Which solvable potential comes closest to a potential that changes its power?

In the continuum in three dimensions, H = −∇² + V(r) (ħ = 1, mass ½), with V(r) = 0.5r²/√(1 + r²). With n radial nodes, bound the levels (n = 0, ℓ = 0), (n = 0, ℓ = 1), (n = 1, ℓ = 0) and (n = 2, ℓ = 0) by pointwise comparison with solvable potentials. Errors, in brackets, are relative to the kinetic energy.

Bounds are rounded outwards (lower ones down, upper ones up). Errors and the gap come from the printed numbers.

Let U be V plus the centrifugal term. If U − W ≥ c everywhere, min–max puts each level above c plus W's level, and U − W ≤ c puts it below. Each c is proved in interval arithmetic, for rounded parameters. Only some of the forms tried are listed. On each side the last is the best, leaving aside any that barely improves on a simpler one. Errors are measured from the middle of the node count's interval.

For n = 0, ℓ = 0, U = 0.5r²/√(1 + r²), and a validated node count gives 1.3626 < E < 1.3627, with a kinetic energy near 0.509.
- The Coulomb form, W = s(s − 1)/r² − b/r, has the level −b²/(2n + 2s)². With s = 1 and b = 1.29: W = −1.29/r and U − W ≥ 1.4834, tightest at r ≈ 1.5. Adding −(1.29/2)² ≈ −0.4160 gives E ≥ 1.067 (58%).
- The Pöschl–Teller form, W = α²s(s − 1)/sinh²(αr) − α²b(b + 1) sech²(αr), has the level −α²(b − s − 2n)² if b > s + 2n. With α = 0.33, s = 0.97 and b = 4.04: W = −0.00316899/sinh²(0.33r) − 2.21737824 sech²(0.33r) and U − W ≥ 2.3621, tightest at r ≈ 0.71 and 2.6. Adding −(0.33·3.07)² ≈ −1.0264 gives E ≥ 1.335 (5.4%).
- From below, the search found no gain from moving s away from 1 in the Coulomb form.
- The oscillator form, W = s(s − 1)/r² + b²r², has the level b(4n + 2s + 1). With s = 1 and b = 0.363: W = 0.131769r² and U − W ≤ 0.3676, tightest at r ≈ 2.0. Adding 0.363·3 ≈ 1.0890 gives E ≤ 1.457 (19%).
- The trigonometric Rosen–Morse form, W = s(s − 1)α²/sin²(αr) − bα cot(αr), has the level −b²/(2n + 2s)² + α²(n + s)² inside a wall at π/α. With α = 0.59, s = 1.37 and b = 1.45: W = 0.17645189/sin²(0.59r) − 0.8555 cot(0.59r) and U − W ≤ 1.0726, tightest at r ≈ 0.83 and 2.8. Adding 0.8083² − (1.45/2.74)² ≈ 0.3733 gives E ≤ 1.446 (16%).
- From above, the search found no gain from moving s away from 1 in the oscillator form.
The gap is 22%. This is how far the two best curves lie from U:
r | 0.5 | 1 | 1.8 | 2.8 | 4
probability inside r | 2% | 14% | 48% | 84% | 98%
Pöschl–Teller, below | 0.023 | 0.012 | 0.021 | 0.002 | 0.131
trigonometric Rosen–Morse, above | 0.233 | 0.011 | 0.040 | 0.001 | 0.350

For n = 0, ℓ = 1, U = 0.5r²/√(1 + r²) + 2/r², and a validated node count gives 2.0307 < E < 2.0308, with a kinetic energy near 0.727.
- Coulomb, with s = 2 and b = 3.26: W = 2/r² − 3.26/r and U − W ≥ 2.4645, tightest at r ≈ 2.5. Adding −(3.26/4)² ≈ −0.6642 gives E ≥ 1.800 (32%).
- Pöschl–Teller, with α = 0.21, s = 1.89 and b = 7.97: W = 0.07418061/sinh²(0.21r) − 3.15274869 sech²(0.21r) and U − W ≥ 3.6475, tightest at r ≈ 1.6 and 3.6. Adding −(0.21·6.08)² ≈ −1.6302 gives E ≥ 2.017 (1.9%).
- Oscillator, with s = 2 and b = 0.302: W = 2/r² + 0.091204r² and U − W ≤ 0.6039, tightest at r ≈ 2.9. Adding 0.302·5 ≈ 1.5100 gives E ≤ 2.114 (11%).
- Trigonometric Rosen–Morse, with α = 0.38, s = 2.58 and b = 3.46: W = 0.58863216/sin²(0.38r) − 1.3148 cot(0.38r) and U − W ≤ 1.5458, tightest at r ≈ 1.6 and 3.7. Adding 0.9804² − (3.46/5.16)² ≈ 0.5116 gives E ≤ 2.058 (3.7%).

For n = 1, ℓ = 0, U = 0.5r²/√(1 + r²), and a validated node count gives 2.4972 < E < 2.4973, with a kinetic energy near 0.874.
- Pöschl–Teller, with α = 0.22, s = 0.95 and b = 7.96: W = −0.002299/sinh²(0.22r) − 3.45196544 sech²(0.22r) and U − W ≥ 3.6679, tightest at r ≈ 0.72 and 4.3. Adding −(0.22·5.01)² ≈ −1.2148 gives E ≥ 2.453 (5.1%).
- Oscillator, with s = 1 and b = 0.268: W = 0.071824r² and U − W ≤ 0.8035, tightest at r ≈ 3.6. Adding 0.268·7 ≈ 1.8760 gives E ≤ 2.680 (21%).
- Trigonometric Rosen–Morse, with α = 0.41, s = 1.62 and b = 2.56: W = 0.16883964/sin²(0.41r) − 1.0496 cot(0.41r) and U − W ≤ 1.7191, tightest at r ≈ 0.88 and 4.5. Adding 1.0742² − (2.56/5.24)² ≈ 0.9152 gives E ≤ 2.635 (16%).

For n = 2, ℓ = 0, U = 0.5r²/√(1 + r²), and a validated node count gives 3.4143 < E < 3.4144, with a kinetic energy near 1.17.
- Pöschl–Teller, with α = 0.17, s = 0.94 and b = 12.1: W = −0.00162996/sinh²(0.17r) − 4.580939 sech²(0.17r) and U − W ≥ 4.8242, tightest at r ≈ 0.72 and 5.8. Adding −(0.17·7.16)² ≈ −1.4816 gives E ≥ 3.342 (6.2%).
- Oscillator, with s = 1 and b = 0.228: W = 0.051984r² and U − W ≤ 1.153, tightest at r ≈ 4.9. Adding 0.228·11 ≈ 2.508 gives E ≤ 3.67 (22%).
- Trigonometric Rosen–Morse, with α = 0.32, s = 1.9 and b = 3.86: W = 0.175104/sin²(0.32r) − 1.2352 cot(0.32r) and U − W ≤ 2.312, tightest at r ≈ 0.98 and 6.1. Adding 1.248² − (3.86/7.8)² ≈ 1.313 gives E ≤ 3.63 (18%).

By these comparisons, the step from (n = 0, ℓ = 1) up to (n = 1, ℓ = 0) is between 0.39 and 0.62, which proves their order.